How much charge puts KF²⁷⁺'s 1sσ level at −312.5?

An electron in ℝ³ has H = −½Δ − λ(19/r_A + 9/r_B) in atomic units, with A and B fixed 0.2 apart. 1sσ is the lowest level with axial angular momentum 0. We enclose the coupling λ at which its energy is −312.5.

Bounds are rounded outwards (lower ones down, upper ones up), and the denominator ⟨P·WP⟩ is rounded down. Gaps come from the printed bounds.

Put ξ = (r_A+r_B)/0.2, η = (r_B−r_A)/0.2 and ψ = e^(−2.5ξ)P(ξ,η). Times 2r_Ar_B, the equation becomes LP = λWP, with W = 5.6ξ + 2η ≥ 3.6 and
LP = −(ξ²−1)(P_ξξ − 5P_ξ) − 2ξ(P_ξ − 2.5P) − (1−η²)(P_ηη − 6.25P) + 2ηP_η.
L is symmetric for the weight e^(−5ξ), under which ξ and η are independent, with ⟨ξ⟩ = 6/5, ⟨ξ²⟩ = 37/25, ⟨ξ³⟩ = 236/125, ⟨ξ⁴⟩ = 1569/625, ⟨η²⟩ = 1/3, ⟨η⁴⟩ = 1/5, ⟨η⁶⟩ = 1/7, ⟨η⁸⟩ = 1/9, ⟨η¹⁰⟩ = 1/11 and ⟨η¹²⟩ = 1/13.

λ is the lowest eigenvalue of this problem, and Temple's bound needs a floor ρ under the second. The values of 1/λ are the eigenvalues of the attraction relative to −½Δ + 312.5. For one charge Z they are (1/25)Z times 1 (once), 1/2, 1/3, …, from hydrogen's levels at m = 0. By Weyl's inequality, the sum's second is at most A's second plus B's first. So 1/λ₂ ≤ (19/25)(1/2) + (9/25)(1), and ρ = 50/37 will do. Adding the two top ones already gives λ ≥ 25/28.

L acts as
L(1) = 6.25 + 5ξ − 6.25η²,
L(η) = 8.25η + 5ξη − 6.25η³,
L(η²) = −2 + 12.25η² + 5ξη² − 6.25η⁴,
L(η³) = −6η + 18.25η³ + 5ξη³ − 6.25η⁵,
L(ξη⁴) = −12ξη² − 5η⁴ + 24.25ξη⁴ + 10ξ²η⁴ − 6.25ξη⁶,
so P = 1 + 2η + 2η² + 2η³ + ξη⁴ has LP = 2.25 + 5ξ + 4.5η + 10ξη + 18.25η² − 2ξη² + 24η³ + 10ξη³ − 17.5η⁴ + 24.25ξη⁴ − 12.5η⁵ + 10ξ²η⁴ − 6.25ξη⁶ and WP = 5.6ξ + 2η + 11.2ξη + 4η² + 11.2ξη² + 4η³ + 11.2ξη³ + 4η⁴ + 5.6ξ²η⁴ + 2ξη⁵.
Then ⟨P·LP⟩/⟨P·WP⟩ ≈ 79.0316/66.0244, the mean, is between 1.197 and 1.1971, so λ ≤ 1.1971. The residual f = LP − 1.2WP is
2.25 − 1.72ξ + 2.1η − 3.44ξη + 13.45η² − 15.44ξη² + 19.2η³ − 3.44ξη³ − 22.3η⁴ + 24.25ξη⁴ − 12.5η⁵ + 3.28ξ²η⁴ − 2.4ξη⁵ − 6.25ξη⁶.
Averaged over η, f² is about 34.539 − 55.568ξ + 24.373ξ² − 2.7778ξ³ + 1.1954ξ⁴, and its exact coefficients give ⟨f²⟩ ≤ 1.69. The variance is at most ⟨f²/W⟩/⟨P·WP⟩, and W ≥ 3.6 puts that under 1.69/(3.6×66.0244) ≤ 0.00712. Temple's bound, mean − variance/(ρ − mean), is λ ≥ 1.197 − 0.00712/(50/37 − 1.1971) ≥ 1.150.

Goerisch's device recovers what W ≥ 3.6 wastes: for any polynomial w, ⟨f²/W⟩ ≤ 2⟨fw⟩ − ⟨Ww²⟩ + ⟨(f−Ww)²⟩/3.6. From 0.470 at w = 0, the best w of degrees (0,1) in ξ and η gives 0.462 (λ ≥ 1.1516), (1,2) gives 0.349 (λ ≥ 1.1627), (1,4) gives 0.308 (λ ≥ 1.1667), (2,6) gives 0.252 (λ ≥ 1.1722) and (4,8) gives 0.251 (λ ≥ 1.1723).

At w = 0, dropping any term but the 1 from 1 + 2η + 2η² + 2η³ + ξη⁴ leaves [0.18, 1.27] without 2η, [0.16, 1.26] without 2η², [0.58, 1.23] without 2η³ and [0.97, 1.22] without ξη⁴.

Lehmann's method maximizes Temple's bound over all P of given degrees in ξ and η, still with ρ = 50/37. The small w has the same degrees as P, and the large w, which the gap refers to, one more in ξ and two more in η. Each row raises whichever degree turns out to help more.
degrees | λ ≥ (small w) | λ ≥ (large w) | λ ≤ | gap/λ | time
(0,0) | none | none | 1.513 | – | 3 ms
(0,1) | none | none | 1.312 | – | 5 ms
(0,2) | 0.747 | 0.950 | 1.218 | 22% | 7 ms
(0,3) | 1.095 | 1.142 | 1.200 | 4.9% | 10 ms
(0,4) | 1.163 | 1.181 | 1.197 | 1.3% | 10 ms
(1,4) | 1.1865 | 1.1901 | 1.1955 | 0.45% | 50 ms
(1,5) | 1.19434 | 1.19478 | 1.19530 | 0.044% | 70 ms
(1,6) | 1.19495 | 1.19514 | 1.19529 | 0.013% | 70 ms
(2,6) | 1.195235 | 1.195254 | 1.195278 | 0.0020% | 0.2 s

By scaling, charges 19 and 9 at the distance 0.2λ have the energy (−312.5)/λ². By the virial theorem, distance times energy falls as they part, so KF²⁷⁺ at 0.2 has 1sσ above (−312.5)/1.195254 ≥ −261.5.